Casimir inequalities for a spin-½ Heisenberg strip with three sites and nine squares per cell

Each cell n ∈ ℤ has spins aₙ, bₙ and cₙ of length ½ (ħ = 1), and

H = Σₙ [aₙ·bₙ + aₙ·cₙ + bₙ·bₙ₊₁ + bₙ·cₙ₊₁ + cₙ·bₙ₊₁ + cₙ·cₙ₊₁].

Bound the ground-state energy per cell, e, in exact rationals by adding angular momenta.

Bounds and percentage ranges are rounded outwards (lower ends down, upper ends up), but a fraction's decimal after ≈ is rounded to the nearest. The gap and percentages come from the printed bounds.

Averaged over n, let x = ⟨aₙ·bₙ + aₙ·cₙ⟩/2, y = ⟨bₙ·bₙ₊₁ + cₙ·cₙ₊₁⟩/2 and z = ⟨bₙ·cₙ₊₁ + cₙ·bₙ₊₁⟩/2, so that e = 2x + 2y + 2z. A block here is two groups of spins, with one coupling inside each and one between them. The pairs in a group of total length A add up to [A(A + 1) − Σs(s + 1)]/2, and groups of lengths A ≥ B have a scalar product in [−B(A + 1), AB]. A block's lowest level, averaged over its images under the lattice's symmetries, is a linear inequality on the means, and a linear program combines these.

Single bonds give x ≥ −3/4, y ≥ −3/4 and z ≥ −3/4, so e ≥ −3/2 − 3/2 − 3/2 = −9/2 = −4.5.

Blocks of three spins:
- a₁·(b₁ + c₁) ≥ −½×(1 + 1), so x ≥ −1/2 (the last optimum had −3/4).
- b₂·(b₁ + b₃) ≥ −½×(1 + 1), so y ≥ −1/2 (was −3/4).
- c₂·(b₁ + b₃) ≥ −½×(1 + 1), so z ≥ −1/2 (was −3/4).
Then e = 2x + 2y + 2z ≥ −1 − 1 − 1 = −3. An optimal point is x = −1/2, y = −1/2, z = −1/2.

Blocks of four spins:
- b₂·(b₁ + a₂ + b₃) ≥ −½×(3/2 + 1), so x + 2y ≥ −5/4 (was −3/2).
- c₂·(b₁ + a₂ + b₃) ≥ −½×(3/2 + 1), so x + 2z ≥ −5/4 (was −3/2).
Then e = (x + 2y) + (x + 2z) ≥ −5/4 − 5/4 = −5/2 = −2.5. An optimal point is x = −1/2, y = −3/8, z = −3/8.

Blocks of five spins:
- b₂·(b₁ + c₁ + a₂ + b₃) ≥ −½×(2 + 1), so x + 2y + z ≥ −3/2 (was −13/8).
- c₂·(b₁ + c₁ + a₂ + b₃) ≥ −½×(2 + 1), so x + y + 2z ≥ −3/2 (was −13/8).
Then e = (2/3)x + (2/3)(x + 2y + z) + (2/3)(x + y + 2z) ≥ −1/3 − 1 − 1 = −7/3 ≈ −2.3333. An optimal point is x = −1/2, y = −1/3, z = −1/3.

Blocks of six spins:
- b₂·(b₁ + c₁ + a₂ + b₃ + c₃) ≥ −½×(5/2 + 1), so x + 2y + 2z ≥ −7/4 (was −11/6).
Then e = x + (x + 2y + 2z) ≥ −1/2 − 7/4 = −9/4 = −2.25. An optimal point is x = −1/2, y = −1/4, z = −3/8.

All two-group blocks of up to six among nine consecutive spins (ordered a₁, b₁, c₁, a₂, …), with 12 unknowns, stay at −9/4.

From above, take products of blocks in which two groups at full length are coupled to their least total spin. The projection theorem gives the moments, and a bond between blocks has their product. Periods of 1, 2 and 3 cells were searched.
- Single spins, repeated every two cells: point a₁, b₂, c₂ up and b₁, c₁, a₂ down. Then x = −1/4, y = −1/4 and z = −1/4, so e ≤ −3/2 = −1.5.
- Pairs: nothing lower was found.
- Up to four spins: nothing lower was found.

Numerically, weighted clusters of 13 spins certify e ≥ −2.095 (2 s for the best cluster tried), and a matrix-product state of bond dimension 32 certifies e ≤ −2.022 (2 s). The gap between the rational bounds −9/4 and −3/2 is 0.750, about 37% of |e| ≈ 2.022. By the numerical bounds, the rational lower bound's own error is 20 to 31% of that gap.

The matrix-product state has x = −0.419, y = −0.296 and z = −0.296 (uncertified). Its excess over −9/4, which includes its own error, is the sum of each inequality's slack times its multiplier:

inequality | slack | multiplier | product
x ≥ −1/2 | 0.081 | 1 | 0.081
x + 2y + 2z ≥ −7/4 | 0.147 | 1 | 0.147

These products, from the rounded means, add up to 0.228.

With coupling J on the z bonds, e = 2x + 2y + 2Jz. The inequalities above give:

J | optimal x, y, z | e ≥
0 to 1 | −1/2, −3/8, −1/4 | −7/4 − (1/2)J
1 to 2 | −1/2, −1/4, −3/8 | −3/2 − (3/4)J
2 to 4 | −1/4, −1/4, −1/2 | −1 − J